Orientation of ClBS in 8 kV/cm and 30 GW/cm²

Treat ClBS as a rigid linear rotor with B = 2.791 GHz. A static field of 8 kV/cm acts on its dipole of 1.64 D, and a nonresonant laser of 30 GW/cm², polarized along that field, acts on its polarizability anisotropy of 5.2 Å³ (B3LYP/def2-TZVPPD). The coupling is 0.5034 GHz per D·kV/cm and 0.3163 GHz per Å³·GW/cm². In units of B, rounded, with constants dropped and nuclear spin ignored,

H = J² − 2.37 cos θ − 17.7 cos²θ,

where θ is the angle between axis and field. The angular momentum J has projection M = 0 on the field. Bound the lowest energy E in this sector, and its ⟨cos θ⟩. All claims are about this model, not about experiment.

Bounds, including derived ones and the tabulated min U and max U, are rounded outwards (lower ones down, upper ones up). Slacks come from the printed numbers.

Put c = cos θ and write the state's θ dependence as f(c). Then H takes f to −(1 − c²)f″ + 2cf′ + (−2.37c − 17.7c²)f. Dropping the derivatives gives E ≥ −20.07, from c = 1. The field-free state f = 1 has ⟨c⟩ = 0 and ⟨c²⟩ = 1/3, so E ≤ −5.900.

For f = exp(∫W dc) the local energy is

U = −2.37c − 17.7c² + 2cW − (1 − c²)(W′ + W²),

and Barta's inequalities put E between its least and greatest values on [−1, 1]. The least is concave in W, so finding a good polynomial W is a convex problem.

W = 1.2 gives U = −1.44 + 0.03c − 16.26c², with minima −17.73 at c = −1 and −17.67 at c = 1.

W = 1.3 + 2.5c gives U = −4.19 − 6.27c − 14.76c² + 6.5c³ + 6.25c⁴, with minima −12.930 at c = −1 and −12.960 at c = 0.88.

W = 2.444 + 2.611c − 1.26c² gives U ≈ −8.58414 − 7.72457c − 4.55231c² + 14.30229c³ − 0.92916c⁴ − 6.57972c⁵ + 1.5876c⁶, with minima −12.4760 at c = −1, −12.4784 at c = 0.77 and −12.4800 at c = 1.

In the table, Ritz's upper bound uses a polynomial f of one degree more than W. Degree 25 gives E ≤ −12.41431424, which is 6.51 below the field-free state's energy. Slack is the distance from min U up to that bound, relative to 6.51. The moments are those of the dual optimum, an uncertified distribution on the lowest points of U.

degree of W | min U | slack | max U | Ritz | ⟨c⟩ | ⟨c²⟩ | time
0 | −17.8 | 83% | −1 | −9.1 | 0.000 | 1.000 | 30 ms
1 | −12.97 | 8.5% | −3.5 | −11.2 | 0.767 | 0.782 | 40 ms
2 | −12.480 | 1.0% | −7.0 | −12.12 | 0.854 | 0.769 | 70 ms
3 | −12.4226 | 0.13% | −9.6 | −12.361 | 0.865 | 0.769 | 90 ms
5 | −12.41525 | 0.014% | −8.5 | −12.41369 | 0.863 | 0.770 | 200 ms
7 | −12.41458 | 0.0041% | −11.1 | −12.4143117 | 0.866 | 0.770 | 300 ms
10 | −12.414337 | 0.00035% | −11.87 | −12.41431424 | 0.867 | 0.770 | 600 ms

The state of degree 25 has ⟨c⟩ = 0.867 and ⟨c²⟩ = 0.770. Altogether −12.414337 ≤ E ≤ −12.41431424, or about −34.65 GHz for ClBS. Barta's lower bound is closer than Ritz's upper one at degree 1, 2 and 3. The constant W = 2.37/2 would make U flat, and the bound exact, if the cos²θ coupling were W² ≈ 1.40 in place of 17.7.

E is concave in the coupling x = 2.37 of cos θ, with slope −⟨cos θ⟩. Lower bounds on either side (each from its own W), with the Ritz bound at x (rounded up), therefore enclose the slope. W of degree 0 gives E ≥ −19 at x = −7.63 and E ≥ −22 at 12.37, so (−19 + 12)/10 ≤ ⟨cos θ⟩ ≤ (−12 + 22)/10, or −0.7 ≤ ⟨cos θ⟩ ≤ 1.0 (one side is trivial). W of degree 1 gives E ≥ −11.7 at x = −0.63 and E ≥ −15.3 at 5.37, so (−11.7 + 12.4)/3 ≤ ⟨cos θ⟩ ≤ (−12.4 + 15.3)/3, or 0.23 ≤ ⟨cos θ⟩ ≤ 0.97. W of degree 10 gives E ≥ −12.327688 at x = 2.27 and E ≥ −12.50102 at 2.47, so (−12.327688 + 12.414314)/0.1 ≤ ⟨cos θ⟩ ≤ (−12.414314 + 12.50102)/0.1, or 0.86626 ≤ ⟨cos θ⟩ ≤ 0.86706. The mean dipole of ClBS along the field is between 1.4206 and 1.4220 D.

Gaps and ratios use the printed bounds unless stated. Intermediate decimals and uncertified values are each rounded from full precision. The final lower bound is the table's at degree 10.